The spin of six strongly repelling electrons on a complete bipartite graph of 2 and 5 sites

The seven sites have one orbital each, and the 10 bonds are 2–3, 1–3, 1–4, 1–5, 1–6, 1–7, 2–4, 2–5, 2–6 and 2–7. The Hamiltonian is H = −t Σ hᵢⱼ + U Σ nᵢ↑nᵢ↓, where hᵢⱼ = Σσ (c†ᵢσ cⱼσ + h.c.) hops along a bond. Here t = 1, so energies are in units of t.

This finite Hubbard model holds six electrons, and E(S) is its lowest energy with total spin S. Which spin does the ground state have at large U, and from which U on can that be proved?

Each U that suffices for the proof is rounded up, and any U up to which a trial state wins is rounded down. Ratios come from the printed numbers.

The one-electron levels are ±3.1623 and 0 (five times). The fully polarized state fills the lowest six, for an energy of −3.1623 at any U. There is one hole, and the product of the matrix elements −t is positive around every loop, so Nagaoka's theorem puts that state among the lowest at U = ∞. Let T be the hopping, P project on states with no doubly occupied site, and Q = 1 − P. At U = ∞ only PTP is left.

S | multiplets in P | in Q | lowest of T | lowest of PTP
0 | 35 | 455 | −6.3246 | −2.44949
1 | 63 | 525 | −6.3246 | −2.82843
2 | 35 | 105 | −6.3246 | −3.00000
3 | 7 | 0 | −3.1623 | −3.16228

The septet wins at U = ∞, and since that state feels no repulsion, its energy E* ≈ −3.16228 is an upper bound at every U. For another spin, let γ be the height of PTP above E*, and κ the depth of T below E*, so that Q(H − E*)Q ≥ U − κ. With B = QTP, the Schur complement shows that this spin lies above E* once U > κ + ‖B(PTP − E*)⁻¹B†‖, and more crudely once U > κ + ‖B‖²/γ. For S = 2 the crude value is about 3.1623 + 18.000/0.16228. Keeping all of QHQ gives the exact U at which the spin passes E*. Each value is rounded up and verified (0.3 s in all), and covers every larger U.

S | κ | γ | ‖B‖² | U that suffices: crude | with the resolvent | with all of QHQ
0 | 3.1623 | 0.71279 | 20.000 | 31.3 | 21.1 | 15.9
1 | 3.1623 | 0.33385 | 22.882 | 71.8 | 28.3 | 23.7
2 | 3.1623 | 0.16228 | 18.000 | 115 | 31.7 | 27.3

So the ground state is a septet for every U ≥ 27.3. The crude test asks for 4.2 times that, and the resolvent for 1.16 times. A trial state with S = 2 beats E* at U = 27.2 and below. Uncertified values of E(S) − E*, for the spins that depend on U, are:

U | S = 0 | S = 1 | S = 2
1 | −2.521 | −2.509 | −2.624
2 | −2.019 | −1.988 | −2.160
5 | −1.063 | −1.037 | −1.174
10 | −0.352 | −0.426 | −0.385
20 | 0.139 | −0.059 | −0.061
50 | 0.476 | 0.175 | 0.075
100 | 0.594 | 0.254 | 0.119

Other electron numbers N < 7 go the same way.

N | E* | other S | κ | γ | ‖B‖² | U with the resolvent | with all of QHQ
2 | −5.0990 (S = 0) | 1 | −1.9367 | 1.9367 | 0.00 | 0 | 0
3 | −4.7682 (S = 1/2) | 3/2 | −1.6059 | 1.6059 | 0.00 | 0 | 0
4 | −4.4721 (S = 0) | 1 | 1.8525 | 0.0943 | 16.59 | 76.8 | 71.6
4 | the same | 2 | −1.3098 | 1.3098 | 0.00 | 0 | 0
5 | −4.0791 (S = 1/2) | 3/2 | 2.2455 | 0.2062 | 16.59 | 35.7 | 31.2
5 | the same | 5/2 | −0.9168 | 0.9168 | 0.00 | 0 | 0